Weighted Anderson clusters for a spin-½ Heisenberg strip with three sites, five squares and four pentagons per cell

Each cell n ∈ ℤ has spins aₙ, bₙ and cₙ of length ½ (ħ = 1), and

H = Σₙ [aₙ·cₙ + aₙ·aₙ₊₁ + cₙ·cₙ₊₁ + aₙ·bₙ₊₁ + bₙ·cₙ₊₁ + cₙ·aₙ₊₂].

Bound the ground-state energy per cell, e, by sharing each coupling among its copies in a finite cluster, equally and then optimally.

Gaps come from the printed, rounded bounds.

If the translates of K add up to H, then e is at least K's lowest level. All bounds are verified and rounded outwards. On the consecutive sites a₁, b₁, c₁, a₂, b₂, c₂, a₃ (written a₁…a₃), equal shares give

K = (1/2) (a₁·c₁ + a₂·c₂ + a₁·a₂ + a₂·a₃) + c₁·c₂ + a₁·b₂ + b₁·c₂ + c₁·a₃.

The sectors of K begin at −2.645 for total spin ½ (14 multiplets), −1.820 for 3/2 (14), −0.540 for 5/2 (6) and 1.5 for 7/2 (1). So e ≥ −2.645.

On a₁…c₃, equal shares give

K = (1/3) (a₁·c₁ + a₂·c₂ + a₃·c₃) + (1/2) (a₁·a₂ + a₂·a₃ + c₁·c₂ + c₂·c₃ + a₁·b₂ + a₂·b₃ + b₁·c₂ + b₂·c₃) + c₁·a₃.

The sectors of K begin at −2.2974 for total spin ½ (42 multiplets), −1.927 for 3/2 (48), −1.226 for 5/2 (27), −0.138 for 7/2 (8) and 1.5 for 9/2 (1). So e ≥ −2.298.

The lowest multiplet has ⟨a₁·c₁⟩ = −0.125, ⟨a₂·c₂⟩ = −0.119 and ⟨a₃·c₃⟩ = −0.125; ⟨a₁·a₂⟩ = −0.32 and ⟨a₂·a₃⟩ = −0.20; ⟨c₁·c₂⟩ = −0.20 and ⟨c₂·c₃⟩ = −0.32; ⟨a₁·b₂⟩ = −0.42 and ⟨a₂·b₃⟩ = −0.57; ⟨b₁·c₂⟩ = −0.57 and ⟨b₂·c₃⟩ = −0.42. To first order, moving part of a positive coupling to a copy with a higher mean raises the level, though the joint optimum need not follow this for every copy. Optimizing and rounding gives

K = 0.4 a₁·c₁ + 0.2 a₂·c₂ + 0.4 a₃·c₃ + 0.4 a₁·a₂ + 0.6 a₂·a₃ + 0.6 c₁·c₂ + 0.4 c₂·c₃ + 0.9 a₁·b₂ + 0.1 a₂·b₃ + 0.1 b₁·c₂ + 0.9 b₂·c₃ + c₁·a₃.

The sectors of K begin at −2.220 for total spin ½, −2.177 for 3/2, −1.567 for 5/2, −0.185 for 7/2 and 1.5 for 9/2. So e ≥ −2.220. This cluster's −2.215 in the table below uses the shares before rounding.

Matrix-product states of bond dimension χ give e ≤ −1.247 (χ = 2), −1.489 (χ = 4), −1.618 (χ = 8), −1.683 (χ = 16), −1.726 (χ = 32) and −1.736 (χ = 48). For 10 of the 22 clusters tried, picked by their results, the table has the lower bound with equal shares, that level's total spin, and the bound with optimized shares. A gap is the distance to −1.736 as a fraction of |e| ≈ 1.736.

cluster | spins | states | equal shares | total spin | gap | optimized | gap | time
a₁…a₃ | 7 | 128 | −2.645 | ½ | 52% | −2.627 | 51% | 0.03 s
a₁…b₃ | 8 | 256 | −2.591 | 0 | 49% | −2.571 | 48% | 0.07 s
a₁…c₃ | 9 | 512 | −2.298 | ½ | 32% | −2.215 | 28% | 0.05 s
a₁…a₄ | 10 | 1024 | −2.112 | 1 | 22% | −2.060 | 19% | 0.1 s
b₁…b₄ | 10 | 1024 | −2.236 | 1 | 29% | −2.152 | 24% | 0.1 s
c₁…c₄ | 10 | 1024 | −2.112 | 1 | 22% | −2.060 | 19% | 0.1 s
a₁…b₄ | 11 | 2048 | −2.093 | ½ | 21% | −1.985 | 14% | 0.2 s
a₁…c₄ | 12 | 4096 | −2.038 | 1 | 17% | −1.963 | 13% | 0.6 s
a₁…a₅ | 13 | 8192 | −2.023 | ½ | 17% | −1.933 | 11% | 0.9 s
a₁…b₅ | 14 | 16384 | −1.995 | 0 | 15% | −1.929 | 11% | 3 s

So −1.929 ≤ e ≤ −1.736. The lower bound comes from the row a₁…b₅, by a separate certificate that is not printed. Optimized, a₁…b₄ already beats the −1.995 of 14 spins with equal shares.

On a₁…b₅, the rounded shares below, listed from left to right, prove e ≥ −1.930. This cluster's −1.929 in the table above uses the shares before rounding. At the optimum, some state of the lowest level gives all copies of a term one mean. The means are uncertified.

term | copies' means at equal shares | new shares | common mean at the optimum | trial state
aₙ·cₙ | −0.29, −0.19, −0.19, −0.22 | 0.14, 0.29, 0.41, 0.16 | −0.217 | −0.191
aₙ·aₙ₊₁ | −0.53, −0.23, −0.25, −0.39 | 0.15, 0.43, 0.33, 0.09 | −0.307 | −0.274
cₙ·cₙ₊₁ | −0.34, −0.22, −0.30 | 0.19, 0.48, 0.33 | −0.296 | −0.274
aₙ·bₙ₊₁ | −0.17, −0.22, −0.41, −0.42 | 0.3, 0.3, 0.26, 0.14 | −0.368 | −0.344
bₙ·cₙ₊₁ | −0.47, −0.42, −0.52 | 0.21, 0.49, 0.3 | −0.363 | −0.344
cₙ·aₙ₊₂ | −0.41, −0.28, −0.37 | 0.3, 0.34, 0.36 | −0.377 | −0.309

Periodic rings have the uncertified energies per cell −1.5991 for 3 cells (above [−1.929, −1.736]), −1.6156 for 4 (above) and −1.8051 for 5 (inside).

With coupling J on cₙ·aₙ₊₂, the cluster a₁…c₃ has these rounded best shares. The upper bounds use χ ≤ 16.

J | equal-share bound | shares of aₙ·cₙ | aₙ·aₙ₊₁ | cₙ·cₙ₊₁ | aₙ·bₙ₊₁ | bₙ·cₙ₊₁ | e ≥ | e ≤
0.25 | −1.854 | 0.3, 0.4, 0.3 | 0.6, 0.4 | 0.4, 0.6 | 0.8, 0.2 | 0.2, 0.8 | −1.819 | −1.553
0.5 | −1.987 | 0.35, 0.3, 0.35 | 0.5, 0.5 | 0.5, 0.5 | 0.8, 0.2 | 0.2, 0.8 | −1.943 | −1.580
1.5 | −2.639 | 0.5, 0, 0.5 | 0.3, 0.7 | 0.7, 0.3 | 0.9, 0.1 | 0.1, 0.9 | −2.509 | −1.848
2 | −2.993 | 0.6, −0.2, 0.6 | 0.15, 0.85 | 0.85, 0.15 | 0.95, 0.05 | 0.05, 0.95 | −2.812 | −2.069